Critical couplings of the finite-range well −r² ln r, from Birman–Schwinger traces

In the continuum in three dimensions, H = −∇² − g v(r) (ħ = 1, mass ½), with v(r) = −r² ln r for r < 1 and v = 0 beyond. Bound states with ℓ = 0 appear at couplings g₁ < g₂ < …. Bound the first two from the sums Tₙ = Σⱼ gⱼ⁻ⁿ, then repeat for ℓ = 1 and for ℓ = 2.

Bounds are rounded outwards (lower ones down, upper ones up). Percentages come from the printed numbers.

At zero energy the radial function is f, with f″ + 2f′/r = −g v f and f(0) = 1. It joins 1/r at r = 1 when the Jost function D(g) = f(1) + f′(1) vanishes. In f = Σ(−g)ⁿfₙ, with f₀ = 1, the step from v fₙ to fₙ₊₁ turns r^p into r^(p+2)/((p + 2)(p + 3)). Logarithms follow by differentiating in p. With D = Σ(−g)ⁿdₙ, so that dₙ₊₁ = ∫₀¹ r v fₙ dr:

v f₀ = −r² ln(r)
f₁ = 9r⁴/400 − r⁴ ln(r)/20
d₁ = 1/16 = 0.0625
v f₁ = −9r⁶ ln(r)/400 + r⁶ ln²(r)/20
f₂ = 1231r⁸/9331200 − 83r⁸ ln(r)/129600 + r⁸ ln²(r)/1440
d₂ = 9/25600 + 1/5120 = 7/12800 = 0.000546875
d₃ = 2497/1343692800, d₄ ≈ 3.342963×10⁻⁹

Decimals are shown rounded, and later steps use unrounded values. D is the determinant Π(1 − g/gⱼ) of a positive kernel, so T₁ = d₁, T₂ = d₁T₁ − 2d₂, and so on by Newton's identities:

T₂ = 1/256 − 7/6400 = 9/3200 = 0.0028125
T₃ = 9/51200 − 7/204800 + 2497/447897600 = 103/699840 ≈ 0.0001471765
T₄ ≈ 9.198531×10⁻⁶ − 1.538086×10⁻⁶ + 1.161445×10⁻⁷ − 1.337185×10⁻⁸ ≈ 7.763218×10⁻⁶

Positivity means Tₙ^(−1/n) < g₁ < Tₙ₋₁/Tₙ. By Bonferroni's inequalities, the first zero of D cut off at order n is a lower bound for odd n and an upper one for even n. A validated node count gives 18.945090 < g₁ < 18.945091, and brackets give each printed bound's relative error, from the middle of that interval.

n | Tₙ^(−1/n) | Tₙ₋₁/Tₙ | zero at order n
1 | 16.0 (16%) | none | 16.0 (16%)
2 | 18.856 (0.47%) | 22.3 (18%) | 19.24 (1.6%)
3 | 18.9403 (0.025%) | 19.11 (0.87%) | 18.9354 (0.051%)
4 | 18.94477 (0.0017%) | 18.959 (0.073%) | 18.94530 (0.0011%)

Four traces also define a 2×2 Ritz problem, (T₁ − gT₂)(T₃ − gT₄) = (T₂ − gT₃)², or g² − 411.6432g + 7441.722 = 0. Its roots G₁ ≈ 18.9505 and G₂ ≈ 392.69 give g₁ ≤ 18.9505, 2.6 times closer than T₃/T₄, and g₂ ≤ 393. Taking G₂⁻⁴ ≈ 4.21×10⁻¹¹ out of T₄ gives g₁ ≥ 18.94480, barely above 18.94477. Taking G₁⁻² ≈ 0.0027846 out of T₂ gives g₂ ≥ 189, which is 11% below the node count's g₂ ≈ 211.28.

For ℓ = 1, the divisor is (p + 2)(p + 5) and D = f(1) + f′(1)/3:
v f₀ = −r² ln(r)
f₁ = 11r⁴/784 − r⁴ ln(r)/28
d₁ = 1/48 ≈ 0.02083333
v f₁ = −11r⁶ ln(r)/784 + r⁶ ln²(r)/28
f₂ = 2105r⁸/33392128 − 127r⁸ ln(r)/379456 + r⁸ ln²(r)/2464
d₂ = 11/150528 + 1/21504 = 3/25088 ≈ 0.0001195791
d₃ = 13597/43276197888, d₄ ≈ 4.705510×10⁻¹⁰
T₂ = 1/2304 − 3/12544 = 11/56448 ≈ 0.0001948696
T₃ = 11/2709504 − 1/401408 + 13597/14425399296 = 283/112698432 ≈ 2.511126×10⁻⁶
T₄ ≈ 5.231513×10⁻⁸ − 2.330233×10⁻⁸ + 6.545650×10⁻⁹ − 1.882204×10⁻⁹ ≈ 3.367625×10⁻⁸
Then g² − 826.7552g + 55861.84 = 0, so 73.820 ≤ g₁ ≤ 74.24 and, from T₂, 273 ≤ g₂ ≤ 753.

For ℓ = 2, the divisor is (p + 2)(p + 7) and D = f(1) + f′(1)/5:
v f₀ = −r² ln(r)
f₁ = 13r⁴/1296 − r⁴ ln(r)/36
d₁ = 1/80 = 0.0125
v f₁ = −13r⁶ ln(r)/1296 + r⁶ ln²(r)/36
f₂ = 1097r⁸/30371328 − 179r⁸ ln(r)/876096 + r⁸ ln²(r)/3744
d₂ = 13/414720 + 1/46080 = 11/207360 ≈ 0.00005304784
d₃ ≈ 1.129182×10⁻⁷, d₄ ≈ 1.440927×10⁻¹⁰
T₂ = 1/6400 − 11/103680 = 13/259200 ≈ 0.00005015432
T₃ = 13/20736000 − 11/16588800 + 22223/65602068480 = 3877/12812904000 ≈ 3.025856×10⁻⁷
T₄ ≈ 3.782320×10⁻⁹ − 2.660578×10⁻⁹ + 1.411477×10⁻⁹ − 5.763710×10⁻¹⁰ ≈ 1.956848×10⁻⁹
Then g² − 1409.679g + 192347.3 = 0, so 150.36 ≤ g₁ ≤ 153.1 and, from T₂, 365 ≤ g₂ ≤ 1257.

In these two cases node counts give g₁ ≈ 73.866 and 150.76, and g₂ ≈ 331.71 and 473.23, so g₂/g₁ goes from 11.2 to 4.49 and 3.14. Bargmann's 1/T₁ now falls short of g₁ by 35% and 47%, and T₂^(−1/2) by 3.0% and 6.3%. Since 153.1 < 189, the first ℓ = 2 level binds before the second ℓ = 0 level.